Building the Kantorovich potential of three electrons on 7 sites of a square lattice

A finite lattice model has three electrons, at most one per site. The sites are A (1,0), B (2,0), C (0,1), D (1,1), E (2,1), F (0,2), G (1,2):

    A B
  C D E
  F G

The Coulomb pair energy 120/r is rounded to w = 120, 85, 60, 54, 42 at squared distances r² = 1, 2, 4, 5, 8. The mean occupations are ρ = A 0.2, B 0.6, C 0.6, D 0.2, E 0.6, F 0.6, G 0.2. A plan is a mixture of configurations (lists of occupied sites) with these means, and V is the least mean repulsion of any plan. No quantum state with these occupations has less.

The pair energies are
    B  C   D   E   F   G
A 120 85 120  85  54  60
B     54  85 120  42  54
C        120  60 120  85
D            120  85 120
E                 54  85
F                    120

Given any potential u on the sites, call a configuration's repulsion minus its sum of u its net energy. If c is the lowest of the 35 net energies, averaging gives V ≥ c + Σ u_i ρ_i. Start from the Hartree potential Σ_{j≠i} w_ij ρ_j, rounded: u = A 242, B 181, C 198, D 294, E 198, F 181, G 242. The lowest is ADG, with c = 300 − 242 − 294 − 242 = −478, so V ≥ −478 + 610.4 = 132.4.

If every lowest configuration has at most k electrons in a set S, but ρ(S) > k, raising u on S by δ gains δ(ρ(S) − k), until a fuller configuration ties. Each step scans many sets for an S with a large gain. It lists the configurations that are lowest, then one that ties with them soonest and its present net energy.
1. S = BCEF has ρ = 2.4 but gets none from ADG. BDF has 2 there, at 212 − 181 − 294 − 181 = −444, so δ = 34/2 = 17. Now u = (242, 198, 215, 294, 215, 198, 242), c = −478, V ≥ 173.2.
2. S = BCEF has ρ = 2.4 but gets at most 2 from ADG, BDF. BCF has 3 there, at 216 − 198 − 215 − 198 = −395, so δ = 83. Now u = (242, 281, 298, 294, 298, 281, 242), c = −644, V ≥ 206.4.
3. S = AG has ρ = 0.4 but gets none from BCF, BDF, BEF. AEF has 1 there, at 193 − 242 − 298 − 281 = −628, so δ = 16. Now u = (258, 281, 298, 294, 298, 281, 258), c = −644, V ≥ 212.8.
4. S = CDE has ρ = 1.4 but gets 1 from AEF, BCF, BCG, BDF, BEF. BCE has 2 there, at 234 − 281 − 298 − 298 = −643, so δ = 1. Now u = (258, 281, 299, 295, 299, 281, 258), c = −645, V ≥ 213.2.

The lowest configurations can now be mixed into ρ, and such a plan attains the bound:
probability | configuration | repulsion | sum of u
0.2 | AEF | 85 + 54 + 54 = 193 | 838
0.2 | BCE | 54 + 120 + 60 = 234 | 879
0.2 | BCG | 54 + 54 + 85 = 193 | 838
0.2 | BDF | 85 + 42 + 85 = 212 | 857
0.2 | CEF | 60 + 120 + 54 = 234 | 879
Hence V = 0.2·193 + 0.2·234 + 0.2·193 + 0.2·212 + 0.2·234 = 213.2, which is 92.56 below the mean field, Σ_{i<j} w_ij ρ_i ρ_j = 305.76. Relative to that 92.56, the gap was 87% initially, 43% after step 1, 7.3% after step 2 and 0.43% after step 3.